The fifth electron miniband of a GaAs/AlGaAs superlattice with ten layers in 59.3 nm

At zero in-plane momentum, an electron's envelope u(z) has H = −(d/dz) p (d/dz) + V, with p = (38.1/m) meV nm² for a relative mass m. These model layers repeat without end:

layer | material | d (nm) | V (meV) | m
1 | Al0.3Ga0.7As | 1.5 | 250 | 0.092
2 | GaAs | 8 | 0 | 0.067
3 | Al0.3Ga0.7As | 3 | 250 | 0.092
4 | GaAs | 10 | 0 | 0.067
5 | Al0.3Ga0.7As | 3 | 250 | 0.092
6 | GaAs | 10 | 0 | 0.067
7 | Al0.3Ga0.7As | 0.8 | 250 | 0.092
8 | GaAs | 10 | 0 | 0.067
9 | Al0.3Ga0.7As | 3 | 250 | 0.092
10 | GaAs | 10 | 0 | 0.067

Enclose miniband 5 for all Bloch vectors, in meV.

All bounds are rounded outwards (lower ones down, upper ones up). Widths, gaps and percentages come from the printed bounds.

A free (Neumann) cut lets u jump, so it can only lower the levels. A hard (Dirichlet) one forces u = 0, and can only raise them. Neither leaves any dependence on the Bloch vector. Cutting all ten interfaces leaves boxes with levels V + p(jπ/d)², from j = 0 if free and j = 1 if hard. Here p ≈ 414.13, 568.7, 414.13, 568.7, 414.13, 568.7, 414.13, 568.7, 414.13, 568.7 and pπ²/d² ≈ 1817, 87.7, 454, 56.1, 454, 56.1, 6386, 56.1, 454, 56.1. Rounded outwards, the free levels start 0, 0, 0, 0, 0, 56 and the hard ones 57, 57, 57, 57, 88, 225.

Cutting through the middles of layers 1, 3, 5, 7 and 9 leaves five wells.

between layers | lowest free levels ≥ | lowest hard levels ≤
1 and 3 | 31.89, 135.45 | 52.24, 210.52
3 and 5 | 27.35, 107.73 | 33.76, 135.78
5 and 7 | 19.83, 94.27 | 39.13, 157.08
7 and 9 | 19.83, 94.27 | 39.13, 157.08
9 and 1 | 23.91, 100.26 | 36.68, 147.43

Sorted, these put miniband 5 in [31.89, 52.24] and miniband 6 above 94.27, which proves a gap between them.

Each level is certified by a count. A layer's solution with end values u and w gives ⟨H − E⟩ = a(u² + w²) − 2buw, where q = √(|E − V|/p), a = pq cot qd and b = pq/sin qd (hyperbolic if E < V). Adding these forms gives an exact Schur complement, a cyclic matrix in which neighbouring interfaces couple by −b (the last by +b if u is antiperiodic). So the levels below E number Σ ⌊qd/π⌋, over layers with E > V, plus that matrix's negative pivots (Wittrick–Williams).

By Floquet theory the bottom of miniband 5 is the fifth periodic level. At E = 43.76, with p and q unrounded in the later columns:

layer | E − V | q | qd | a | b
1 | −206.24 | 0.7057 | 1.059 | 372.243 | 230.553
2 | 43.76 | 0.2774 | 2.219 | −119.533 | 197.920
3 | −206.24 | 0.7057 | 2.117 | 300.845 | 71.398
4 | 43.76 | 0.2774 | 2.774 | −409.688 | 439.009
5 | −206.24 | 0.7057 | 2.117 | 300.845 | 71.398
6 | 43.76 | 0.2774 | 2.774 | −409.688 | 439.009
7 | −206.24 | 0.7057 | 0.565 | 571.526 | 491.154
8 | 43.76 | 0.2774 | 2.774 | −409.688 | 439.009
9 | −206.24 | 0.7057 | 2.117 | 300.845 | 71.398
10 | 43.76 | 0.2774 | 2.774 | −409.688 | 439.009

From the interface before layer 1, the diagonal is −37.445, 252.710, 181.312, −108.843, −108.843, −108.843, 161.838, 161.838, −108.843, −108.843 and the corner entry −439.009. These rounded entries have pivots −37.4, 1672, 158, −141, 1257, −113, 1869, 32.8, −5991, 0.52, of the same signs as the exact ones, so the count is 0 + 4 = 4 and the bottom is above 43.76.

The top of miniband 5 is the fifth antiperiodic level. At E = 43.88:

layer | E − V | q | qd | a | b
1 | −206.12 | 0.7055 | 1.058 | 372.191 | 230.576
2 | 43.88 | 0.2778 | 2.222 | −120.455 | 198.650
3 | −206.12 | 0.7055 | 2.116 | 300.769 | 71.422
4 | 43.88 | 0.2778 | 2.778 | −414.946 | 443.996
5 | −206.12 | 0.7055 | 2.116 | 300.769 | 71.422
6 | 43.88 | 0.2778 | 2.778 | −414.946 | 443.996
7 | −206.12 | 0.7055 | 0.564 | 571.495 | 491.168
8 | 43.88 | 0.2778 | 2.778 | −414.946 | 443.996
9 | −206.12 | 0.7055 | 2.116 | 300.769 | 71.422
10 | 43.88 | 0.2778 | 2.778 | −414.946 | 443.996

From the interface before layer 1, the diagonal is −42.755, 251.736, 180.314, −114.177, −114.177, −114.177, 156.549, 156.549, −114.177, −114.177 and the corner entry 443.996. These rounded entries have pivots −42.8, 1495, 154, −147, 1224, −118, 1822, 24.2, −8272, −0.14, of the same signs as the exact ones, so the count is 0 + 5 = 5 and the top is below 43.88.

Bisecting on the same count gives the levels for each choice of cut:

cut at | bottom ≥ | top ≤ | excess over the last row's width | time
every interface | 0 | 88 | 7.5×10⁴% | –
every barrier | 31.89 | 52.24 | 1.7×10⁴% | 1.1 s
middle of layer 1 only | 37.3 | 49.1 | 9985% | 0.1 s on average
middle of layer 2 only | 42.4 | 98.2 | 4.8×10⁴% | –
middle of layer 3 only | 41.44 | 45.86 | 3678% | –
middle of layer 4 only | 37.5 | 97.8 | 5.1×10⁴% | –
middle of layer 5 only | 43.740 | 43.896 | 33% | –
middle of layer 6 only | 39.8 | 91.7 | 4.4×10⁴% | –
middle of layer 7 only | 43.729 | 43.911 | 56% | –
middle of layer 8 only | 40.1 | 91.7 | 4.4×10⁴% | –
middle of layer 9 only | 43.26 | 44.28 | 772% | –
middle of layer 10 only | 37.6 | 97.8 | 5.1×10⁴% | –
no cut | 43.763 | 43.880 | – | 0.1 s

The free cut in layer 1 loses about 6.5 at the bottom. Adding γu² just after it and subtracting γu² just before it changes nothing in the uncut crystal, but makes the bound 41.304 at γ = 230, 43.750 at γ = 460 and 39.135 at γ = 910 meV nm. These γ are chosen from the uncut crystal's edge state, as about half, once and twice its p(du/dz)/u ≈ 457 there.

With no cut, the bottom is also at most 43.764 and the top at least 43.879, so the width lies in [0.115, 0.117]. Miniband 4 ends in [37.329, 37.330], so the gap below lies in [6.433, 6.435]. Miniband 6 starts in [98.248, 98.249], so the gap above lies in [54.368, 54.370].